Spectral gap of a quantum graph with eight vertices and 15 wires

The wires are AB, AF, AG, BC, BD, CD, CE, CG, DH, EF, EH, GH of length 1; AC, BH, FG of length 3. The Hamiltonian is −d²/dx², with ψ continuous and outgoing slopes that add up to zero at each vertex, so λ₁ = 0. Bound the gap λ₂. Which wire's length matters most?

Bounds are rounded outwards (lower ones down, upper ones up). Percentages and ratios come from the printed bounds.

No single cut disconnects the graph, so rearrangement compares it with a ring of the same length 21: λ₂ ≥ 4π²/441 ≥ 0.0895.

From above, take ψ linear on each wire, with A = 5, B = −7, C = −3, D = −8, E = 2, F = 12, G = 3, H = −5.

wire | ℓ | ∫ψ′² | ∫ψ | ∫ψ²
AB | 1 | 144 | −1 | 13
AC | 3 | 64/3 | 3 | 19
AF | 1 | 49 | 17/2 | 229/3
AG | 1 | 4 | 4 | 49/3
BC | 1 | 16 | −5 | 79/3
BD | 1 | 1 | −15/2 | 169/3
BH | 3 | 4/3 | −18 | 109
CD | 1 | 25 | −11/2 | 97/3
CE | 1 | 25 | −1/2 | 7/3
CG | 1 | 36 | 0 | 3
DH | 1 | 9 | −13/2 | 43
EF | 1 | 100 | 7 | 172/3
EH | 1 | 49 | −3/2 | 19/3
FG | 3 | 27 | 45/2 | 189
GH | 1 | 64 | −1 | 19/3
all | 21 | 1715/3 | −3/2 | 656

With its mean removed, λ₂ ≤ (1715/3)/(656 − (−3/2)²/21) = 9604/11019 ≤ 0.8716.

On all such functions, ∫ψ′² − 0.87∫ψ² has the diagonal (1.593, 1.593, 2.303, 2.13, 2.13, 0.8833, 1.593, 1.593) and the off-diagonals −1.145 for ℓ = 1 and −0.7683 for ℓ = 3. Of its pivots 1.59, 0.771, −1.81, 7.88, 2.17, 0.424, 1.80, 0.0043, one is negative, so these functions' gap exceeds 0.87. The rest of a general ψ vanishes at the vertices, adds its energy without a cross term, and costs at least π²/9. By Cauchy–Schwarz, 1/λ₂ ≤ 1/0.87 + 9/π², so λ₂ ≥ 0.4851. Dividing the wires into equal elements, the same two arguments give:

length | nodes | lower | upper | width/upper | time
1 | 14 | 0.585 | 0.623 | 6.1% | 1 ms
1/2 | 35 | 0.5908 | 0.5999 | 1.5% | 2 ms
1/4 | 77 | 0.5921 | 0.5944 | 0.39% | 4 ms
1/8 | 161 | 0.59240 | 0.59297 | 0.096% | 10 ms

On a wire of length ℓ, a solution of energy k² is fixed by its end values, which allows an exact count. The number of levels below k² is Σ⌊kℓ/π⌋ plus the number of negative Gaussian pivots of the vertex matrix with diagonal Σ cot kℓ and off-diagonals −1/sin kℓ.

Here every kℓ is below π, so only the pivots count.

k | pivots, A to H | count
0.76974 | 2.19, 1.24, −1.98, 10.0, 3.24, 0.872, 2.85, 0.00020 | 1
0.76975 | 2.19, 1.24, −1.98, 10.0, 3.24, 0.872, 2.85, −0.00080 | 2

The count alone gives 0.592499 ≤ λ₂ ≤ 0.592516, and its lower bound is 6.6 times the first one.

Shortening a wire cannot lower λ₂. Here each in turn loses a length of 1/2.

wire | trial ψ at its vertices | new λ₂ ≥ | new λ₂ ≤ | change of midpoint
AB | 5, −7 | 0.64110 | 0.64111 | +8.2%
EF | 2, 12 | 0.63718 | 0.63719 | +7.5%
FG | 12, 3 | 0.65120 | 0.65122 | +9.9%
AC | 5, −3 | 0.59493 | 0.59494 | +0.41%
GH | 3, −5 | 0.62919 | 0.62920 | +6.2%
AF | 5, 12 | 0.62184 | 0.62185 | +5.0%
EH | 2, −5 | 0.61233 | 0.61234 | +3.3%
CG | −3, 3 | 0.60849 | 0.60850 | +2.7%
CD | −3, −8 | 0.60551 | 0.60552 | +2.2%
CE | −3, 2 | 0.59791 | 0.59793 | +0.91%
BC | −7, −3 | 0.60695 | 0.60696 | +2.4%
DH | −8, −5 | 0.60144 | 0.60145 | +1.5%
AG | 5, 3 | 0.59558 | 0.59559 | +0.52%
BH | −7, −5 | 0.63134 | 0.63135 | +6.6%
BD | −7, −8 | 0.60312 | 0.60313 | +1.8%

Among these, the largest rise is 9.9%, for FG.